Magnetization curves of an Ising model on the 1/5-depleted square lattice, with J₁, J₁′, J₂′ and J₃

The infinite 1/5-depleted square lattice consists of the integer points (x, y) with x + 2y not divisible by 5, with metric R² = x² + y². Each site has a spin σ = ±1, and H = Σ J σᵢσⱼ, counting each pair once, with couplings labelled by symmetry class.

class | R² | example | pairs per site
1 | 1 | (1,0) to (2,0) | 1
1′ | 1 | (0,1) to (1,1) | 1/2
2′ | 2 | (1,0) to (2,1), ends share 2 class-1 neighbours | 1/2
3 | 4 | (1,0) to (3,0), a site at its midpoint | 1

Bound the least energy per site E₀ at each magnetization M from 0 to 1, for (J₁, J₁′, J₂′, J₃) = (20, 21, 8, 3), (5, 2, 5, 1), (12, −4, 3, 2), (10, 11, −1, 5) and (20, 3, −8, 2).

With spatial averages M = ⟨σ⟩ and C = ⟨σᵢσⱼ⟩, the energy per site is E = J₁C₁ + (1/2)J₁′C₁′ + (1/2)J₂′C₂′ + J₃C₃. An inequality that holds in every state of a small cluster can be averaged over all the cluster's symmetry images. That makes it a linear constraint on these moments in any configuration, periodic or not. Below, a, b, c, … are the values on a cluster's sites, in order, and brackets give the classes of their pairs. Coexisting domains of two structures attain the chord between their points (M, E). Kanamori's method proves a chord to be E₀ by writing E minus the chord as a sum of nonnegative terms.

For (20, 21, 8, 3), E = 20C₁ + (21/2)C₁′ + 4C₂′ + 3C₃. A search of periodic cells suggests these structures, with moments (M, C₁, C₁′, C₂′, C₃):
I: σ = −1 only where x + y ≡ 0 mod 2 (8-site cell); (0, −1, −1, 1, 1); E = −47/2
II: σ = −1 only where x + y ≡ 0 mod 3 (12-site cell); (1/3, −1/3, −1/3, 1/3, −1/3); E = −59/6
III: σ = −1 only where 2x − y ≡ 2 mod 5 (4-site cell); (1/2, 0, 0, 0, 0); E = 0
IV: σ = +1 everywhere; (1, 1, 1, 1, 1); E = 75/2

On the pair a (0,1), b (1,1) [in class 1′], L₁ = ⟨(1−a)(1−b)⟩ = 1 − 2M + C₁′ ≥ 0.
On (1,0), (2,0) [in class 1], L₂ = ⟨(1−a)(1−b)⟩ = 1 − 2M + C₁ ≥ 0.
On the straight row a (1,0), b (2,0), c (3,0) [ab in class 1; bc in 1′; ac in 3], ⟨(a+b+c)²⟩ = 3 + 2C₁ + 2C₁′ + 2C₃ ≥ 1, as the sum is odd, so L₃ = 1 + C₁ + C₁′ + C₃ ≥ 0.
On the square a (1,0), b (2,0), c (1,1), d (2,1) [ab, ac, bd, cd in 1; ad, bc in 2′], ⟨(a+b+c+d−1)²⟩ = 5 − 8M + 8C₁ + 4C₂′ ≥ 1, so L₄ = 1 − 2M + 2C₁ + C₂′ ≥ 0.
Chord I–II is exact, as E − (41M − 47/2) = (15/2)L₁ + 9L₂ + 3L₃ + 4L₄ ≥ 0.
On (1,0), (3,0) [in class 3], L₅ = ⟨(1−a)(1−b)⟩ = 1 − 2M + C₃ ≥ 0.
Chord II–III is exact, as E − (59M − 59/2) = (21/2)L₁ + 12L₂ + 4L₄ + 3L₅ ≥ 0.
On (1,0), (2,1) [in class 2′], L₆ = ⟨(1−a)(1−b)⟩ = 1 − 2M + C₂′ ≥ 0.
Chord III–IV is exact, as E − (75M − 75/2) = (21/2)L₁ + 20L₂ + 3L₅ + 4L₆ ≥ 0.

So in a field, with energy E − hM, M = 0 for 0 < h < 41, M = 1/3 for 41 < h < 59, M = 1/2 for 59 < h < 75 and M = 1 for h > 75. A linear program at fixed M also bounds E₀, starting from the range that the one-site moment leaves each term alone (Fréchet's inequalities). The table gives its bound at the M of I, II and III as larger clusters are admitted, and the worst gap there, relative to the 47/2 by which I beats a random arrangement with the same M, which has E = 0.

M | 0 | 1/3 | 1/2 | gap
each term alone (Fréchet) | −75/2 | −25/2 | 0 | 60%
plus L on ≤ 3 sites | −63/2 | −25/2 | 0 | 34%
plus L on ≤ 4 sites | −47/2 | −59/6 | 0 | 0

For (5, 2, 5, 1), E = 5C₁ + C₁′ + (5/2)C₂′ + C₃. The candidates are:
V: σ = −1 only where 2x − y ≡ 1, 2 mod 5 (4-site cell); (0, 0, −1, −1, 0); E = −7/2
VI: σ = −1 only where 2x − y ≡ 2, 8, 9 mod 10 (8-site cell); (1/4, 0, −1/2, −1/2, −1/2); E = −9/4
III: M = 1/2, E = 0
IV: M = 1, E = 19/2

Chord V–VI is exact, as E − (5M − 7/2) = L₃ + 2L₄ + (1/2)L₆ ≥ 0.
Chord VI–III is exact, as E − (9M − 9/2) = L₁ + (5/2)L₄ + L₅ ≥ 0.
Chord III–IV is exact, as E − (19M − 19/2) = L₁ + 5L₂ + L₅ + (5/2)L₆ ≥ 0.
So M = 0 for 0 < h < 5, M = 1/4 for 5 < h < 9, M = 1/2 for 9 < h < 19 and M = 1 for h > 19. At M = 0 the linear program's bound, with Fréchet's inequalities always kept, drops from −7/2 to −9/2 without L₃ and −15/2 without L₄. No other single L matters there.

For (12, −4, 3, 2), E = 12C₁ − 2C₁′ + (3/2)C₂′ + 2C₃. The candidates are:
VII: σ = −1 only where 2x − y ≡ 1, 4 mod 5 (4-site cell); (0, −1, 1, 1, −1); E = −29/2
VIII: σ = −1 only where 3x + y ≡ 2, 3 mod 10 (8-site cell); (1/2, 0, 1, 0, 0); E = −2
IV: M = 1, E = 27/2

Chord VII–VIII is exact, as E − (25M − 29/2) = 9L₂ + (3/2)L₄ + 2L₅ + 2(1 − C₁′) ≥ 0.
Chord VIII–IV is exact, as E − (31M − 35/2) = 12L₂ + 2L₅ + (3/2)L₆ + 2(1 − C₁′) ≥ 0.
So M = 0 for 0 < h < 25, M = 1/2 for 25 < h < 31 and M = 1 for h > 31. At M = 0 the linear program's bound drops from −29/2 to −35/2 without L₄. No other single L matters there.

For (10, 11, −1, 5), E = 10C₁ + (11/2)C₁′ − (1/2)C₂′ + 5C₃. The candidates are:
I: M = 0, E = −11
IX: σ = −1 only at (1,−1), (−1,0), (3,0), (0,1), (2,2), (0,3), with periods (4,−2), (2,4) (16-site cell); (1/4, −1/2, −1/2, 1, 0); E = −33/4
II: M = 1/3, E = −7
X: σ = −1 only where 3x + y ≡ 2, 8 mod 10 (8-site cell); (1/2, 0, 0, 1, 0); E = −1/2
IV: M = 1, E = 20

Chord I–IX is exact, as E − (11M − 11) = (1/2)L₁ + 5L₂ + 5L₃ + (1/2)(1 − C₂′) ≥ 0.
On a (1,−2), b (0,−1), c (1,−1), d (1,0), e (−1,1), f (0,1), g (1,1), k (2,1), add these lines, whose means follow the arrows:
  −(a + d + e + k) − 2(c + f + g) → −10M
  ac + ef + gk → 3C₁
  cd + fg → 2C₁′
  −(ab + dk) → −2C₂′
  ad + cg + eg + fk → 4C₃
  cf − be → 0, in a further class 4, with R² = 5
Over 2⁸ states the least sum is −7, so L₇ = 7 − 10M + 3C₁ + 2C₁′ − 2C₂′ + 4C₃ ≥ 0.
Chord IX–II is exact, as E − (15M − 12) = L₁ + (21/4)L₂ + 4L₃ + (1/4)L₇ ≥ 0.
Chord II–X is exact, as E − (39M − 20) = 5L₁ + (37/4)L₂ + 4L₅ + (1/4)L₇ ≥ 0.
Chord X–IV is exact, as E − (41M − 21) = (11/2)L₁ + 10L₂ + 5L₅ + (1/2)(1 − C₂′) ≥ 0.
So M = 0 for 0 < h < 11, M = 1/4 for 11 < h < 15, M = 1/3 for 15 < h < 39, M = 1/2 for 39 < h < 41 and M = 1 for h > 41. At M = 0 the linear program's bound drops from −11 to −16 without L₃. No other single L matters there.

For (20, 3, −8, 2), E = 20C₁ + (3/2)C₁′ − 4C₂′ + 2C₃. The candidates are:
VII: M = 0, E = −49/2
IX: M = 1/4, E = −59/4
X: M = 1/2, E = −4
IV: M = 1, E = 39/2

Chord VII–IX is exact, as E − (39M − 49/2) = (73/4)L₂ + L₃ + (1/4)L₇ + (7/2)(1 − C₂′) ≥ 0.
Chord IX–X is exact, as E − (43M − 51/2) = (1/2)L₁ + (37/2)L₂ + (1/2)L₇ + 3(1 − C₂′) ≥ 0.
Chord X–IV is exact, as E − (47M − 55/2) = (3/2)L₁ + 20L₂ + 2L₅ + 4(1 − C₂′) ≥ 0.
So M = 0 for 0 < h < 39, M = 1/4 for 39 < h < 43, M = 1/2 for 43 < h < 47 and M = 1 for h > 47. At M = 0 the linear program's bound drops from −49/2 to −51/2 without L₃. No other single L matters there.

The searches whose results were kept took 0.1 s, with candidate clusters and inequalities already listed.